Ground state of 6 logarithmic charges on the interval (−1, 3) beside 3 fixed charges

6 classical unit charges move on the interval (−1, 3), with the pair energy −ln|x − x′|. Each also has the energy U(x) = −(1/2) ln|x + 1| − 5 ln|x| − 3 ln|x − 3|, from a charge 1/2 fixed at −1, a charge 5 fixed at 0 and a charge 3 fixed at 3. Find the lowest energy E₀, and how many charges lie on each side of 0.

Bounds, including the cost of any other n, are rounded outwards (lower ones down, upper ones up). Gaps come from the printed bounds.

With the order fixed, and the number n of charges left of 0, every term is convex, so the energy lies above its tangent plane and a stationary point is that sector's minimum. Following Stieltjes, let y = Π(x − x_i). The force on x_i from the other mobile charges is y″/(2y′), and must equal U′ = −(1/2)/(x + 1) − 5/x − 3/(x − 3). So (x³ − 2x² − 3x)y″ + (17x² − 17x − 30)y′ vanishes at all 6 zeros of y, and is a multiple of y. The leading power fixes the factor as 132x + λ, with λ still free.

Moving 132xy to the left leaves a tridiagonal eigenvalue problem for λ:
1 ↦ −132x
x ↦ −115x² − 17x − 30
x² ↦ −96x³ − 38x² − 66x
x³ ↦ −75x⁴ − 63x³ − 108x²
x⁴ ↦ −52x⁵ − 92x⁴ − 156x³
x⁵ ↦ −27x⁶ − 125x⁵ − 210x⁴
x⁶ ↦ −162x⁶ − 270x⁵
The leading minors of λ minus this matrix, by the three-term recursion, are
λ
λ² + 17λ − 3960
λ³ + 55λ² − 10904λ − 150480
λ⁴ + 118λ³ − 17807λ² − 1013688λ + 31577040
λ⁵ + 210λ⁴ − 18651λ³ − 3295432λ² + 65894544λ + 4665703680
λ⁶ + 335λ⁵ − 3321λ⁴ − 6915367λ³ − 151582016λ² + 23971994640λ + 238391683200
λ⁷ + 497λ⁶ + 43659λ⁵ − 8984269λ⁴ − 1135905680λ³ + 23439407328λ² + 3641483589120λ + 4606472851200

The last has 7 real roots. Each gives a y with a different n, as isolating its zeros in interval arithmetic shows, so every sector is covered. Σx and E use the unrounded zeros.
λ | Σx | zeros | n | E, at least
−279.65 | −4.357 | −0.987, −0.931, −0.834, −0.702, −0.542, −0.361 | 6 | 14.4659
−202.974 | −1.518 | −0.984, −0.916, −0.798, −0.637, −0.439, 2.257 | 5 | −1.5157
−131.663 | 1.124 | −0.98, −0.895, −0.746, −0.537, 1.857, 2.425 | 4 | −12.7534
−64.852 | 3.598 | −0.974, −0.862, −0.659, 1.509, 2.065, 2.518 | 3 | −19.5781
−1.276 | 5.953 | −0.963, −0.799, 1.208, 1.734, 2.192, 2.58 | 2 | −22.141985
60.684 | 8.248 | −0.937, 0.959, 1.437, 1.881, 2.282, 2.626 | 1 | −20.4098
122.731 | 10.546 | 0.76, 1.182, 1.597, 1.992, 2.352, 2.662 | 0 | −14.0648
Each sector attains its E, so −22.141985 ≤ E₀ ≤ −22.141984, with n = 2. Any other n costs at least 1.7 more. For n = 2, y ≈ x⁶ − 5.953x⁵ + 8.971x⁴ + 5.816x³ − 18.32x² + 0.3876x + 9.112.

Cluster bounds, for comparison. Averaging over all subsets of m charges, E is 30/(m(m − 1)) times the mean energy of a subset in the weaker field tU, with t = (m − 1)/5. The same equation gives a subset's minimum. The last column is the gap per pair, relative to the unit coupling.
m | t | best positions | minimum | factor | lower bound | gap
2 | 1/5 | −0.935, 2.242 | −2.39608 | 15 | −35.942 | 92%
3 | 2/5 | −0.936, 1.492, 2.456 | −5.82429 | 5 | −29.122 | 47%
4 | 3/5 | −0.937, 1.202, 1.94, 2.544 | −10.02130 | 5/2 | −25.054 | 19%
5 | 4/5 | −0.964, −0.771, 1.386, 2.017, 2.53 | −15.34714 | 3/2 | −23.021 | 5.9%